16 s and d bosons between the O(6) and SU(3) limits: the lowest L = 6 level

In the interacting boson model of a nucleus, 16 bosons occupy one s and five d states. With n_d the number of d bosons, d̃_m = (−1)^m d_(−m) and T_k = [d† × d̃] coupled to rank k,
H = −Q·Q, Q = d†s + s†d̃ − 0.6 (√7/2) T₂,
in units of the quadrupole strength. Bound E, the lowest energy with angular momentum L = 6.

After allowing for any numerical error, bounds are rounded outwards (lower ones down, upper ones up), and gaps come from the printed numbers. In the pair matrices, diagonal elements are rounded down, and the others away from zero.

Q = 0.4 Q′ + 0.6 Q″ mixes generators of O(6) and SU(3), so Q·Q = 0.4 Q′·Q′ + 0.6 Q″·Q″ − 0.42 T₂·T₂. In the labels σ of O(6) and τ of O(5), Q′·Q′ = σ(σ + 4) − τ(τ + 3), while Q″·Q″ = C/2 − 3L(L + 1)/8 with the SU(3) Casimir C = λ² + μ² + λμ + 3λ + 3μ, and T₂·T₂ = [4n_d(n_d + 5) − 4τ(τ + 3) + L(L + 1)]/14. So at L = 6, H = f − 0.4 σ(σ + 4) − 0.3 C, with f = 0.6 n_d + 0.12 n_d² + 0.28 τ(τ + 3) + 10.71, and E is at least the sum of the parts' minima. This L allows τ = 3, 4, 5, 6, 7, … with n_d = τ, τ + 2, …, and f is least at n_d = 3, τ = 3. With σ ≤ 16 and C ≤ 32·35 (at λ = 32, μ = 0), E ≥ 18.63 − 128 − 336 ≥ −445.37. The first two parts both conserve τ, and together are tridiagonal in n_d, since σ(σ + 4) = 16·20 − P†P with P = d̃·d̃ − s². At τ = 3 the diagonal is (−46.97, −53.45, −52.57, −44.33, −28.73, −5.77, 24.55) and the off-diagonal −0.4·(√3432, √5720, √6480, √5712, √3800, √1512), with no eigenvalue below −101.12. Next, τ = 4 has none below −97.62, τ = 5 none below −93.39 and τ = 6 none below −88.40, nor do the remaining τ. So E ≥ −101.12 − 336 ≥ −437.12.

H is also a sum over 120 pairs, once one-body terms are shared among 15 partners. On the pair states (s², d²) of spin 0, (sd, d²) of spin 2 and d² of spin 4, the pair Hamiltonian, rounded so that its lowest eigenvalues can only fall, is [−0.6667, −4.4722; −4.4722, −1.4774], [−2.442, 2.245; 2.245, 0.0526] and −0.5774, with lowest eigenvalues ≥ −5.5626, −3.763 and −0.5774. So E ≥ 120·(−5.5626) ≥ −667.52. Fixing ⟨L·L⟩ = 42 gives −439.52. That optimum is no state, since its unrounded moments give ⟨|d†s − s†d̃|²⟩ ≈ −296 and ⟨T₃·T₃⟩ ≈ −55.

Squares of one-body operators can't be negative, so they can be subtracted from H first, as can any multiple of L·L − 42, which vanishes in this sector. The best choice, rounded, is O₁†·O₁ + 0.024 T₃·T₃ + 0.3455 (L·L − 42), with O₁ = −0.206 d†s + 0.263 s†d̃ + 0.033 (√7/2) T₂. The pair matrices become [−0.5741, −4.2299; −4.2299, 2.5626], [−2.5921, 2.2415; 2.2415, 1.9186] and −3.5167, with lowest eigenvalues ≥ −3.5171, −3.5166 and −3.5167. So E ≥ 120·(−3.5171) ≥ −422.06. Unrounded, the bound is −422.00. Reoptimized, it falls to −422.76 without the squares of rank 2, while any other one kind can be left out to these digits.

The lowest L = 6 states of the three symmetry limits, and diagonalization (714 states), give upper bounds. The relaxations' moments are uncertified.
source | bound on E | ⟨n_d⟩ | ⟨n_d²⟩ | ⟨Q·Q⟩
U(5) vibrator | ≤ −148.96 | 3.00 | 9.00 | 148.97
O(6) γ-soft rotor | ≤ −318.54 | 7.59 | 61.48 | 318.55
SU(3) rotor | ≤ −412.20 | 10.55 | 114.82 | 412.20
diagonalization | ≤ −418.96 | 9.42 | 92.58 | 418.96
with squares (40 ms) | ≥ −422.00 | 9.28 | 94.93 | 421.99
pairs and L·L (20 ms) | ≥ −439.52 | 8.71 | 139.44 | 439.52
So −422.00 ≤ E ≤ −418.96, with the lower bound from the unrounded squares, which aren't printed. Relative to the quadrupole energy 418.96, the gaps are 6.3% for the separate Casimirs, 4.3% for the tridiagonal bound, 4.9% for pairs with ⟨L·L⟩ fixed and 0.73% with squares.

Two lower bounds and the upper bound, for even L up to 8:
L | tridiagonal | with squares | E ≤
0 | −454.07 | −436.42 | −434.12
2 | −451.16 | −434.37 | −431.95
4 | −445.51 | −429.57 | −426.89
6 | −437.12 | −422.00 | −418.96
8 | −425.97 | −411.61 | −408.18
E(2) − E(0) lies between −0.25 and 4.47, so these bounds don't order the two.